Density-matrix bounds for oxalyl fluoride (C₂F₂O₂) as the C1–O1 bond stretches, (8e, 7o)

The model geometry is planar C2h, with these bond lengths in Å: C1–F1, C2–F2 1.34; C1–O1, C2–O2 1.18; C1–C2 1.53. Angles: F1–C1–C2 110°, O1–C1–C2 128°. Dihedral: F1–C1–C2–F2 180°. From there C1–O1 is set to r = 1.18, 1.4, 1.7, 2, 2.4 and 2.9 Å, the pieces moving rigidly. At each point H is the Coulomb Hamiltonian of 8 electrons in the 7 natural orbitals of a ¹A′ CASSCF/6-31G solution, with 19 inner orbitals (18 a′, 1 a″) kept full. This finite model is defined by its integrals in double precision, and its lower bounds say nothing about the continuum.

Orbitals at 1.18 Å (Cs labels; main atomic weights):
1 (a″): F1 2pπ
2 (a′): σ(C1–O1); O1 2p 65%, C1 2p 22%
3 (a″): π(C1–O1); O1 2p 49%, C1 2p 33%
4 (a″): π(C2–O2); O2 2p 55%, C2 2p 28%
5 (a″): π*(C–O); C2 2p 35%, O2 2p 30%, O1 2p 16%
6 (a″): π*(C1–O1, C1–C2); C1 2p 42%, C2 2p 22%, O1 2p 21%
7 (a′): σ*(C1–O1); C1 2s 27%, C1 2p 23%, O1 2p 23%, non-valence 12%

E(r) is H's lowest singlet eigenvalue, in millihartree (mEh) from −424.136 hartree. The correlation energy will mean its depth below the restricted Hartree–Fock solution of H that is reached from Φ, the closed-shell determinant of these orbitals with most weight in that state. How do the lower bounds hold up along this path, and do MP2 or coupled cluster fall below them?

Energy bounds are rounded outwards (lower ones down, upper ones up), and MP2, CCSD and CCSD(T) energies towards E. The bounds' gaps, and the percentages that follow, come from the printed numbers.

⟨H⟩ is linear in the one- and two-electron density matrices (the moments), so its minimum under conditions that every state obeys is a lower bound, here certified in interval arithmetic. The minimizing moments are called the optimum. With annihilators a, occupations n = a†a and their total N, ⟨B†B⟩ ≥ 0 for any linear combination B of monomials aa (D), a†a† (Q) or a†a (G). For aaa (T1) or a†aa (T2), the three-electron terms cancel in ⟨B†B + BB†⟩ ≥ 0. The moments are spin-invariant, and obey the sum rules ⟨X(N − 8)⟩ = ⟨XS_z⟩ = 0 for X = 1 or a†a.

Full CI gives the trial state Ψ (¹A′), which is numerically exact, so the gaps below are the lower bounds' own slack.
r | natural occupations | weight of Φ | correlation energy | E ≤
1.18 Å | 2.00 1.98 1.93 1.91 0.10 0.06 0.02 | 0.91 | 118 | −118.186
1.4 Å | 2.00 1.96 1.92 1.86 0.15 0.07 0.04 | 0.87 | 151 | −90.008
1.7 Å | 2.00 1.92 1.89 1.71 0.30 0.11 0.08 | 0.78 | 193 | −2.517
2 Å | 2.00 1.92 1.73 1.44 0.56 0.28 0.08 | 0.60 | 194 | 59.291
2.4 Å | 2.00 1.92 1.41 1.15 0.86 0.59 0.07 | 0.36 | 187 | 91.624
2.9 Å | 2.00 1.92 1.17 1.04 0.96 0.83 0.07 | 0.24 | 190 | 100.085

Lower bounds, with each gap as a share of the correlation energy:
r | DQ | DQG | DQG+T1 | DQG+T1+T2
1.18 Å | −312.1 (164%) | −121.07 (2.4%) | −119.278 (0.93%) | −118.287 (0.086%)
1.4 Å | −439 (231%) | −95.93 (3.9%) | −92.41 (1.6%) | −90.484 (0.32%)
1.7 Å | −625 (323%) | −13.94 (5.9%) | −6.98 (2.3%) | −4.000 (0.77%)
2 Å | −731 (407%) | 48.94 (5.3%) | 55.24 (2.1%) | 57.721 (0.81%)
2.4 Å | −785 (469%) | 84.61 (3.8%) | 90.144 (0.79%) | 91.210 (0.22%)
2.9 Å | −821 (485%) | 96.65 (1.8%) | 99.626 (0.24%) | 100.009 (0.040%)
mean seconds | 0.1 | 0.2 | 0.3 | 2.4

Next is the DQG optimum, uncertified. An eigenvalue is the least value of a condition's mean square over B with coefficients of norm 1 (– if above −10⁻⁵).
r | DQG gap | largest difference from Ψ's occupations | T1 eigenvalue | T2 eigenvalue | gap closed by T1
1.18 Å | 2.884 | 0.0057 | −0.0027 | −0.0044 | 62%
1.4 Å | 5.922 | 0.016 | −0.0076 | −0.012 | 59%
1.7 Å | 11.423 | 0.011 | −0.018 | −0.028 | 61%
2 Å | 10.351 | 0.054 | −0.022 | −0.036 | 61%
2.4 Å | 7.014 | 0.049 | −0.043 | −0.073 | 79%
2.9 Å | 3.435 | 0.045 | −0.055 | −0.088 | 87%

At 1.18 Å, Ψ has the leading weights |2222000⟩ 0.913, |2220200⟩ 0.025, |2211110⟩ 0.015 (digits are occupations of that point's natural orbitals, in order). The DQG optimum violates T1, for example on orbitals 3 [π(C1–O1)], 4 [π(C2–O2)], 5 [π*(C–O)] and 6 [π*(C1–O1, C1–C2)]. Take B₁ = a₆↑a₅↑a₄↑ and B₂ = a₆↑a₅↑a₃↑ (braces are anticommutators).
rounded mean of | Ψ | DQG
{B₁†, B₁} = n₄↑n₅↑n₆↑ + (1−n₄↑)(1−n₅↑)(1−n₆↑) = 1 − n₄↑ − n₅↑ − n₆↑ + n₄↑n₅↑ + n₄↑n₆↑ + n₅↑n₆↑ | 0.0001 | −0.0001
{B₂†, B₂} = n₃↑n₅↑n₆↑ + (1−n₃↑)(1−n₅↑)(1−n₆↑) | 0.0005 | −0.0001
{B₁†, B₂} = [n₅↑n₆↑ − (1−n₅↑)(1−n₆↑)]a†₄↑a₃↑ = −(1 − n₅↑ − n₆↑)a†₄↑a₃↑ | −0.0002 | −0.0005
The last column's −0.0001 for B₁ is already impossible, and the cross term makes it worse. For B = B₁ + B₂, ⟨B†B + BB†⟩ = −0.0001 − 0.0001 − 2×0.0005 = −0.0012, against 0.0002 in Ψ. Alone, this 2×2 block gives E ≥ −121.02, closing 1.7% of the gap.

That optimum also violates T2, for example on orbitals 2 [σ(C1–O1)], 3 [π(C1–O1)], 4 [π(C2–O2)] and 7 [σ*(C1–O1)]. Take B₁ = a†₃↓a₃↑a₂↑, B₂ = a†₄↓a₄↑a₂↑ and B₃ = a†₇↓a₇↑a₂↑.
rounded mean of | Ψ | DQG
{B₁†, B₁} = n₂↑n₃↑(1−n₃↓) + (1−n₂↑)(1−n₃↑)n₃↓ = n₃↓ + n₂↑n₃↑ − n₂↑n₃↓ − n₃↑n₃↓ | 0.0110 | 0.0096
{B₂†, B₂} = n₂↑n₄↑(1−n₄↓) + (1−n₂↑)(1−n₄↑)n₄↓ | 0.0089 | 0.0085
{B₃†, B₃} = n₂↑n₇↑(1−n₇↓) + (1−n₂↑)(1−n₇↑)n₇↓ | 0.0008 | 0.0004
{B₁†, B₂} = [n₂↑ + (1−n₂↑)]a†₃↑a†₄↓a₄↑a₃↓ = a†₃↑a†₄↓a₄↑a₃↓ | −0.0082 | −0.0077
{B₁†, B₃} = [n₂↑ + (1−n₂↑)]a†₃↑a†₇↓a₇↑a₃↓ = a†₃↑a†₇↓a₇↑a₃↓ | 0.0013 | 0.0019
{B₂†, B₃} = [n₂↑ + (1−n₂↑)]a†₄↑a†₇↓a₇↑a₄↓ = a†₄↑a†₇↓a₇↑a₄↓ | 0.0003 | 0.0008
For B = B₁ + B₂ − B₃, the last column gives ⟨B†B + BB†⟩ = 0.0096 + 0.0085 + 0.0004 − 2×0.0077 − 2×0.0019 − 2×0.0008 = −0.0023, against 0.0011 in Ψ. Alone, this 3×3 block gives E ≥ −121.02, closing 1.7% of the gap.

At 1.7 Å, where the DQG gap is largest in mEh, Ψ has the leading weights |2222000⟩ 0.776, |2220200⟩ 0.103, |2211110⟩ 0.036. The DQG optimum violates T1, for example on orbitals 3 [σ(C1–O1)], 4 [π(C1–O1)] and 6 [σ*(C1–O1)]. Take B₁ = a₆↑a₄↓a₃↑ and B₂ = a₆↓a₄↑a₃↑.
rounded mean of | Ψ | DQG
{B₁†, B₁} = n₃↑n₄↓n₆↑ + (1−n₃↑)(1−n₄↓)(1−n₆↑) = 1 − n₃↑ − n₄↓ − n₆↑ + n₃↑n₄↓ + n₃↑n₆↑ + n₄↓n₆↑ | 0.012 | 0.004
{B₂†, B₂} = n₃↑n₄↑n₆↓ + (1−n₃↑)(1−n₄↑)(1−n₆↓) | 0.004 | 0.000
{B₁†, B₂} = [n₃↑ + (1−n₃↑)]a†₄↓a†₆↑a₆↓a₄↑ = a†₄↓a†₆↑a₆↓a₄↑ | 0.005 | 0.011
In the last column B₂ has a mean square of about zero, which by Cauchy–Schwarz leaves no room for such a cross term. For B = B₁ − B₂, ⟨B†B + BB†⟩ = 0.004 + 0.000 − 2×0.011 = −0.018, against 0.006 in Ψ. Alone, this 2×2 block gives E ≥ −13.58, closing 3.2% of the gap.

That optimum also violates T2, for example on orbitals 3 [σ(C1–O1)], 4 [π(C1–O1)] and 6 [σ*(C1–O1)]. Take B₁ = a†₆↓a₆↑a₃↑ and B₂ = a†₄↓a₄↑a₃↑.
rounded mean of | Ψ | DQG
{B₁†, B₁} = n₃↑n₆↑(1−n₆↓) + (1−n₃↑)(1−n₆↑)n₆↓ = n₆↓ + n₃↑n₆↑ − n₃↑n₆↓ − n₆↑n₆↓ | 0.012 | 0.005
{B₂†, B₂} = n₃↑n₄↑(1−n₄↓) + (1−n₃↑)(1−n₄↑)n₄↓ | 0.006 | 0.002
{B₁†, B₂} = [n₃↑ + (1−n₃↑)]a†₄↓a†₆↑a₆↓a₄↑ = a†₄↓a†₆↑a₆↓a₄↑ | 0.005 | 0.011
In the last column the cross term's size exceeds the Cauchy–Schwarz limit √(0.005×0.002) = 0.003. For B = B₁ − B₂, ⟨B†B + BB†⟩ = 0.005 + 0.002 − 2×0.011 = −0.015, against 0.008 in Ψ. Alone, this 2×2 block gives E ≥ −13.63, closing 2.7% of the gap.

At 2.9 Å, Ψ has the leading weights |2222000⟩ 0.238, |2211110⟩ 0.224, |2220200⟩ 0.211. The DQG optimum violates T2, for example on orbitals 3 [σ(C1–O1)], 4 [π(C1–O1)], 5 [π*(C1–O1)] and 6 [σ*(C1–O1)]. Take B₁ = a†₄↓a₅↑a₃↑ and B₂ = a†₃↓a₆↑a₃↑.
rounded mean of | Ψ | DQG
{B₁†, B₁} = n₃↑(1−n₄↓)n₅↑ + (1−n₃↑)n₄↓(1−n₅↑) = n₄↓ − n₃↑n₄↓ + n₃↑n₅↑ − n₄↓n₅↑ | 0.372 | 0.455
{B₂†, B₂} = n₃↑(1−n₃↓)n₆↑ + (1−n₃↑)n₃↓(1−n₆↑) | 0.156 | 0.032
{B₁†, B₂} = −[n₃↑ + (1−n₃↑)]a†₃↓a†₅↑a₆↑a₄↓ = −a†₃↓a†₅↑a₆↑a₄↓ | 0.239 | 0.180
In the last column the cross term's size exceeds the Cauchy–Schwarz limit √(0.455×0.032) = 0.121. For B = B₁ − 2B₂, ⟨B†B + BB†⟩ = 0.455 + 4×0.032 − 4×0.180 = −0.137, against 0.040 in Ψ. Alone, this 2×2 block, the better of two tried, gives E ≥ 96.92, closing 7.9% of the gap.

MP2, CCSD (iterated from the CISD amplitudes) and CCSD(T) are floating-point values for the same H, on the restricted Hartree–Fock solution that Φ relaxes to. A value below a lower bound is marked with the first rung that shows it. A – means that the method was not run, the reference being too poor, or did not converge. Unmarked values lie above E.
r | HOMO–LUMO gap (hartree) | MP2 | CCSD | CCSD(T)
1.18 Å | 0.68 | −87.8 | −117.55 | −117.83
1.4 Å | 0.55 | −55.9 | −87.8 | −88.81
1.7 Å | 0.43 | 77.9 | 8.8 | −5.4 < DQG+T1+T2
2 Å | 0.44 | 209.2 | 77.6 | 35.4 < DQG
2.4 Å | 0.46 | 247.1 | – | –
2.9 Å | 0.46 | 260.3 | – | –
CCSD(T) is below this H's exact energy at 1.7 Å and 2 Å, at 2 Å by at least 57.721 − 35.4 = 22.321 mEh (12% of the correlation energy).

One point's lower bound and another's upper bound enclose E(2.9 Å) − E(1.18 Å), which the trial energies put at 218.271.
conditions | at least | at most | width over that
DQG | 96.65 − (−118.186) = 214.836 | 100.085 − (−121.07) = 221.155 | 2.9%
DQG+T1 | 99.626 − (−118.186) = 217.812 | 100.085 − (−119.278) = 219.363 | 0.71%
DQG+T1+T2 | 100.009 − (−118.186) = 218.195 | 100.085 − (−118.287) = 218.372 | 0.081%
DQG proves that 1.18 Å is the lowest of these points in this orbital space, whereas DQ cannot rule out 1.4 Å, 1.7 Å, 2 Å, 2.4 Å or 2.9 Å.